Certifying the spin gap of the anion of 1,3,5-triazine in the extended Hubbard model

The neutral parent is C₃H₃N₃, with the SMILES c1ncncn1. Its six heavy atoms, numbered in that order, have one π orbital each, and the six bonds are 1–2–3–4–5–6 and 1–6. The Hamiltonian is H = −t Σ hᵢⱼ + Σ εᵢnᵢ + U Σ nᵢ↑nᵢ↓ + V Σ (nᵢ − 1)(nⱼ − 1), where hᵢⱼ = Σσ (c†ᵢσ cⱼσ + h.c.) hops along a bond. Here t = 1, U = 4 and V = 1 on the bonds, so energies are in units of t. The site energy εᵢ is −0.5 on nitrogens 2, 4 and 6, and 0 elsewhere.

For seven π electrons in this finite lattice model, E(S) is the lowest energy with total spin S. Which spin lies lowest, and by how much?

Bounds are rounded outwards (lower ones down, upper ones up). Gaps and percentages come from the rounded numbers.

The Hückel levels are −2.2656, −1.2808 (twice), 0.7808 (twice) and 1.7656, so seven free electrons leave an open shell, with one in the two orbitals at 0.7808.

S | multiplets | free electrons | E(S) ≤ (numerical eigenvector)
1/2 | 210 | −8.87 | −2.699
3/2 | 84 | −6.81 | −1.336
5/2 | 6 | −3.77 | 0.235

The trial states suggest Δ = E(3/2) − E(1/2) ≈ 1.363, but a positive lower bound on Δ needs a lower bound on E(3/2) above −2.699. We minimize ⟨H⟩ over moments for which ⟨A†B⟩ is a positive semidefinite matrix, and verify the dual solution in interval arithmetic. The sector enters as ⟨A†Z⟩ = 0 for Z = Σnᵢ − 7 and the total Sᶻ − S and S⁺, which annihilate a multiplet's top state. Operators that lead to an impossible sector are set to annihilate the state. Moments are averaged over the six permutations of the atoms that preserve H. Rung 0 draws A and B from 1, cᵢσ, nᵢ, nᵢ↑nᵢ↓, cᵢ↑cᵢ↓ and the spins Sᵢ, and each later rung adds a family, all together with adjoints, spin-rotated images and i ↔ j.

rung | added | moments | seconds | E(1/2) ≥ | E(3/2) ≥ | Δ ≥ | Δ ≤
0 | – | 52 and 52 | 0.2 | −5.417 | −3.417 | −0.718 | 4.081
1 | nᵢ↓cᵢ↑ on the 6 atoms | 72 and 72 | 0.2 | −4.255 | −2.793 | −0.094 | 2.919
2 | c†c and cc on all 15 pairs (the D, Q and G conditions) | 232 and 232 | 2.0 | −2.960 | −1.446 | 1.253 | 1.624
3 | Sᶻᵢcⱼ↑ + S⁻ᵢcⱼ↓ on the 6 bonds | 270 and 270 | 2.5 | −2.959 | −1.446 | 1.253 | 1.623
4 | nᵢcⱼ↑ on the 6 bonds | 338 and 338 | 2.5 | −2.926 | −1.422 | 1.277 | 1.590
5 | c†ⱼ↓cᵢ↑cᵢ↓ on the 6 bonds | 428 and 428 | 3.8 | −2.864 | −1.405 | 1.294 | 1.528
6 | Sᶻᵢcₖ↑ + S⁻ᵢcₖ↓ on the 6 pairs i, k two bonds apart | 538 and 538 | 6.0 | −2.847 | −1.398 | 1.301 | 1.511
7 | the spin-½ parts of c†cc, one factor per atom, on the 6 connected triples | 955 and 955 | 24 | −2.776 | −1.365 | 1.334 | 1.440

Rung 2 is the first to prove Δ > 0, and the last bracket is 7.8% as wide as the expected gap. For the other spins, a certified diagonalization gives E(5/2) ≥ 0.234. So the ground state is a doublet, and these bounds put every other spin at least 1.334 higher. Here the sectors are small enough for verified Cholesky factorizations of H − E. With the numerical eigenvectors they give −2.6992 ≤ E(1/2) ≤ −2.6991 and −1.3369 ≤ E(3/2) ≤ −1.3368, so 1.3622 ≤ Δ ≤ 1.3624. The differences of each rung's two lower bounds, 1.462, 1.514, 1.513, 1.504, 1.459, 1.449 and 1.411 from rung 1 on, are only estimates. At rung 7, a rotation-invariant mixture with only ⟨S²⟩ ≥ 15/4 has 434 moments and gives E(3/2) ≥ −1.875, a loss of 0.510. Keeping Sᶻ = 3/2 but dropping the condition on S⁺ gives −1.365, with no loss at these digits.

Some uncertified moments at rung 7, beside the symmetry-averaged trial states', are:

moment | S = 1/2, optimum | S = 1/2, trial | S = 3/2, optimum | S = 3/2, trial
⟨Sᶻ₁⟩ | 0.109 | 0.111 | 0.275 | 0.277
⟨Sᶻ₂⟩ | 0.057 | 0.056 | 0.225 | 0.223
⟨h₁₂⟩ | 1.035 | 1.045 | 0.733 | 0.738
electrons per orbital at −2.2656 | 1.924 | 1.922 | 1.895 | 1.898
electrons per orbital at −1.2808 | 1.895 | 1.912 | 1.485 | 1.487
electrons per orbital at 0.7808 | 0.584 | 0.573 | 0.970 | 0.973
electrons per orbital at 1.7656 | 0.117 | 0.108 | 0.194 | 0.183

For other values of V the first rungs give these lower bounds on Δ.

V | E(1/2) ≤ | E(3/2) ≤ | difference | rung 1 | rung 2 | rung 3 | rung 4 | rung 5 | rung 6 | rung 7
0 | −2.146 | −1.024 | 1.122 | 0.295 | 1.116 | 1.116 | 1.116 | 1.116 | 1.116 | 1.118
0.5 | −2.388 | −1.164 | 1.224 | 0.096 | 1.173 | 1.173 | 1.180 | 1.189 | 1.194 | 1.211
2 | −3.692 | −1.830 | 1.862 | −0.438 | 1.662 | 1.662 | 1.672 | 1.696 | 1.713 | 1.797
4 | −8.750 | −3.926 | 4.824 | −0.391 | 4.757 | 4.757 | 4.757 | 4.757 | 4.757 | 4.786